Free energy of a spin-1/2 Heisenberg cluster of seven sites

Quantum spins a, b, c, d, e, f, g of size 1/2 have H = ΣJ S·S′ = a·b + a·c + a·d + a·g + 2 (b·d + b·f + c·d + c·f + e·g). With ħ and Boltzmann's constant 1, bound F = −T ln Z at T = 1.

Bounds are rounded outwards (lower ones down, upper ones up), and the gaps between them come from the printed numbers.

There are 2⁷ = 128 states. With X = S(S + 1) = 3/4, the means mₙ of Hⁿ over them are m₁ = 0, m₂ = ΣJ²XX′/3 = (4×(3/4)² + 5×4×(3/4)²)/3 = 9/2 and, with two triangles, abd and acd, m₃ = (2/3)ΣΠ(JX) − ΣJ³XX′/6 = (2/3)(2×27/32) − (99/4)/6 = −3. Exact integer traces give the next ones as 1755/32, −3435/32, 64251/64, −884541/256.

Adding angular momenta, a·(b + c + d + g) ≥ −3/2, 2 d·(b + c) ≥ −2, 2 f·(b + c) ≥ −2 and 2 e·g ≥ −3/2, so H ≥ −7. Parallel spins give the ceiling 7/2.

Z/128 is the mean over the spectrum of φ(x) = exp(−x), whose derivatives alternate in sign. A Gauss, Radau or Lobatto rule replaces the spectrum by a few weighted nodes with the same first K moments. It fixes none, one or both of those two ends as nodes, and the others are the roots of an orthogonal polynomial. By Hermite's remainder it overestimates Z if it has a node at −7, and otherwise underestimates it.
K = 2: Radau gives (9/107) φ(−7) + (98/107) φ(9/14) ≈ 92.24 + 0.48, so F ≥ −9.382.
   Radau gives (49/67) φ(−9/7) + (18/67) φ(7/2) ≈ 2.645 + 0.008, so F ≤ −5.827.
K = 3: Lobatto gives (121/3563) φ(−7) + 0.7597 φ(−51/80) + (478/2317) φ(7/2) ≈ 37.24 + 1.44 + 0.01, so F ≥ −8.508.
   Gauss, from the roots of 6x² + 4x − 27, gives 0.4224 φ((−2 − √166)/6) + 0.5776 φ((−2 + √166)/6) ≈ 5.047 + 0.094, so F ≤ −6.489.
K = 4: Radau, from the roots of 3824x² − 2318x − 14079, gives 0.01651 φ(−7) + 0.53872 φ(−1.6395) + 0.4448 φ(2.246) ≈ 18.11 + 2.78 + 0.05, so F ≥ −7.894.
   Radau, from the roots of 968x² + 3079x − 1227, gives 0.20974 φ(−3.5390) + 0.6441 φ(0.3582) + 0.1462 φ(7/2) ≈ 7.222 + 0.450 + 0.004, so F ≤ −6.890.
K = 5: Lobatto, from the roots of 394432x² + 792536x − 794535, gives 0.007689 φ(−7) + 0.29684 φ(−2.7435) + 0.5662 φ(0.7342) + 0.1293 φ(7/2) ≈ 8.432 + 4.613 + 0.272 + 0.004, so F ≥ −7.442.
   Gauss, from the roots of 16688x³ + 29328x² − 183833x − 81912, gives 0.128721 φ(−4.13461) + 0.591734 φ(−0.423832) + 0.2795 φ(2.801) ≈ 8.0406 + 0.9041 + 0.0170, so F ≤ −7.044.
K = 6: Radau, from the roots of x³ + 0.26293x² − 10.110x + 0.59395, gives 0.004726 φ(−7) + 0.2008 φ(−3.342) + 0.5725 φ(0.05886) + 0.2220 φ(3.020) ≈ 5.18 + 5.68 + 0.54 + 0.01, so F ≥ −7.287.
   Radau, from the roots of x³ + 5.0941x² − 0.40260x − 9.1379, gives 0.066191 φ(−4.7781) + 0.39298 φ(−1.5499) + 0.4270 φ(1.234) + 0.11386 φ(7/2) ≈ 7.869 + 1.851 + 0.124 + 0.003, so F ≤ −7.139.

Twenty traces took <0.01 s. Gaps are relative to −T ln 128 − F, which is 2.33 at the last row's midpoint, and K = 11 is skipped.
K | F ≥ | F ≤ | gap
6 | −7.287 | −7.139 | 6.4%
7 | −7.209 | −7.166 | 1.8%
8 | −7.187 | −7.175 | 0.52%
9 | −7.1807 | −7.1779 | 0.12%
10 | −7.17878 | −7.17830 | 0.021%
12 | −7.178411 | −7.178398 | 0.00056%
13 | −7.1784018 | −7.1784001 | 7.3×10⁻⁵%
For the lower bound at K = 6, the bond-by-bond floor −21/2 gives −7.747, and the floor −5.71 from a certified diagonalization gives −7.203.

The susceptibility has χT = tr M²e^(−H/T)/Z, with M = ΣSᶻ. The same rules bound that trace, on the spectrum weighted by M², and it is divided by the opposite bound on Z. The mean of M² over all states is ΣX/3 = 7/4, that of M²H is (2/9)ΣJXX′ = 7/4, and higher powers of H give 69/8, 16, 11297/128, 5251/32. With K = 12:
T | F ≥ | F ≤ | χT ≥ | χT ≤
4 | −19.998 | −19.997 | 1.341 | 1.342
2 | −10.909 | −10.908 | 1.002 | 1.003
1 | −7.179 | −7.178 | 0.557 | 0.558
1/2 | −6.123 | −6.119 | 0.283 | 0.290
1/4 | −6.01 | −5.87 | 0.14 | 0.62